Which solvable potential comes closest to a donor with a Gaussian central cell?

In the continuum in three dimensions, H = −½∇² + V(r) in atomic units, with V(r) = −1/r − 8e^(−r²). With n radial nodes, bound the levels (n = 0, ℓ = 0), (n = 0, ℓ = 1), (n = 1, ℓ = 0) and (n = 2, ℓ = 0) by pointwise comparison with solvable potentials. Errors, in brackets, are relative to the binding energy.

Bounds are rounded outwards (lower ones down, upper ones up). Errors and the gap come from the printed numbers.

Let U be V plus the centrifugal term. If U − W ≥ c everywhere, min–max puts each level above c plus W's level, and U − W ≤ c puts it below. Each c is proved in interval arithmetic, for rounded parameters. Only some of the forms tried are listed. On each side the last is the best, leaving aside any that barely improves on a simpler one. Errors are measured from the middle of the node count's interval.

For n = 0, ℓ = 0, U = −1/r − 8e^(−r²), and a validated node count gives −5.097 < E < −5.096.
- The Coulomb form, W = ½[s(s − 1)/r² − b/r], has the level ½[−b²/(2n + 2s)²]. With s = 1 and b = 4.39: W = −2.195/r and U − W ≥ −3.878, tightest at r ≈ 0.45. Adding ½[−(4.39/2)²] ≈ −2.409 gives E ≥ −6.29 (23%).
- The Pöschl–Teller form, W = ½[α²s(s − 1)/sinh²(αr) − α²b(b + 1) sech²(αr)], has the level ½[−α²(b − s − 2n)²] if b > s + 2n. With α = 1.4, s = 0.81 and b = 2.64: W = −0.150822/sinh²(1.4r) − 9.417408 sech²(1.4r) and U − W ≥ −2.139, tightest at r ≈ 0.17 and 0.72. Adding ½[−(1.4·1.83)²] ≈ −3.282 gives E ≥ −5.43 (6.5%).
- From below, the search found no gain from moving s away from 1 in the Coulomb form.
- The oscillator form, W = ½[s(s − 1)/r² + b²r²], has the level ½[b(4n + 2s + 1)]. With s = 1 and b = 3.84: W = 7.3728r² and U − W ≤ −9.892, tightest at r ≈ 0.63. Adding ½[3.84·3] ≈ 5.760 gives E ≤ −4.13 (19%).
- Pöschl–Teller, with α = 1.1, s = 1 and b = 3.81: W = −11.0872905 sech²(1.1r) and U − W ≤ 0.132, tightest at r ≈ 0.62. Adding ½[−(1.1·2.81)²] ≈ −4.777 gives E ≤ −4.64 (9.0%).
- The trigonometric Rosen–Morse form, W = ½[s(s − 1)α²/sin²(αr) − bα cot(αr)], has the level ½[−b²/(2n + 2s)² + α²(n + s)²] inside a wall at π/α. With α = 2, s = 1.18 and b = 4: W = 0.4248/sin²(2r) − 4 cot(2r) and U − W ≤ −6.007, tightest at r ≈ 0.22 and 0.82. Adding ½[2.36² − (4/2.36)²] ≈ 1.348 gives E ≤ −4.65 (8.8%).
- From above, the search found no gain from moving s away from 1 in the oscillator form.
The gap is 15%. This is how far the two best curves lie from U:
r | 0.14 | 0.3 | 0.54 | 0.87 | 1.3
probability inside r | 2% | 15% | 50% | 85% | 98%
Pöschl–Teller, below | 0.092 | 0.234 | 0.105 | 0.087 | 0.849
trigonometric Rosen–Morse, above | 0.632 | 0.123 | 0.230 | 0.016 | 4.486

For n = 0, ℓ = 1, U = −1/r − 8e^(−r²) + 1/r², and a validated node count gives −1.6342 < E < −1.6341.
- Pöschl–Teller, with α = 1.1, s = 1.9 and b = 3.5: W = 1.03455/sinh²(1.1r) − 9.52875 sech²(1.1r) and U − W ≥ −0.189, tightest at r ≈ 0.63 and 3.5. Adding ½[−(1.1·1.6)²] ≈ −1.549 gives E ≥ −1.74 (6.5%).
- Oscillator, with s = 2 and b = 2.78: W = 1/r² + 3.8642r² and U − W ≤ −7.784, tightest at r ≈ 0.95. Adding ½[2.78·5] ≈ 6.950 gives E ≤ −0.83 (49%).
- Kratzer, with s = 3.06 and b = 21.6: W = 3.1518/r² − 10.8/r and U − W ≤ 4.794, tightest at r ≈ 0.55 and 1.3. Adding ½[−(21.6/6.12)²] ≈ −6.228 gives E ≤ −1.43 (12%).
- Pöschl–Teller, with α = 1.1, s = 2 and b = 3.72: W = 1.21/sinh²(1.1r) − 10.622832 sech²(1.1r) and U − W ≤ 0.2117, tightest at r ≈ 0.70 and 1.3. Adding ½[−(1.1·1.72)²] ≈ −1.7898 gives E ≤ −1.578 (3.4%).

For n = 1, ℓ = 0, U = −1/r − 8e^(−r²), and a validated node count gives −0.5781 < E < −0.5780.
- Pöschl–Teller, with α = 1.2, s = 0.85 and b = 3.6: W = −0.0918/sinh²(1.2r) − 11.9232 sech²(1.2r) and U − W ≥ −0.3058, tightest at r ≈ 1.2 and 2.8. Adding ½[−(1.2·0.75)²] ≈ −0.4050 gives E ≥ −0.711 (23%).
- The Eckart form, W = ½[s(s − 1)α²/sinh²(αr) − bα coth(αr)], has the level ½[−b²/(2n + 2s)² − α²(n + s)²] if b > 2α(n + s)². With α = 0.61, s = 1.76 and b = 12.9: W = 0.24886048/sinh²(0.61r) − 3.9345 coth(0.61r) and U − W ≤ 3.9354, tightest at r ≈ 2.0 and ∞. Adding ½[−(12.9/5.52)² − 1.6836²] ≈ −4.1479 gives E ≤ −0.212 (63%).

For n = 2, ℓ = 0, U = −1/r − 8e^(−r²), and a validated node count gives −0.1156 < E < −0.1155.
- Pöschl–Teller, with α = 0.86, s = 0.7 and b = 4.77: W = −0.077658/sinh²(0.86r) − 10.17796842 sech²(0.86r) and U − W ≥ −0.2087, tightest at r ≈ 0.21 and 4.1. Adding ½[−(0.86·0.07)²] ≈ −0.0018 gives E ≥ −0.211 (83%).
- Coulomb, with s = 1 and b = 2: W = −1/r and U − W ≤ 0, tightest at r = ∞. Adding ½[−(2/6)²] ≈ −0.0556 gives E ≤ −0.055 (52%).

By these comparisons, the step from (n = 0, ℓ = 1) up to (n = 1, ℓ = 0) is between 0.86 and 1.53, which proves their order.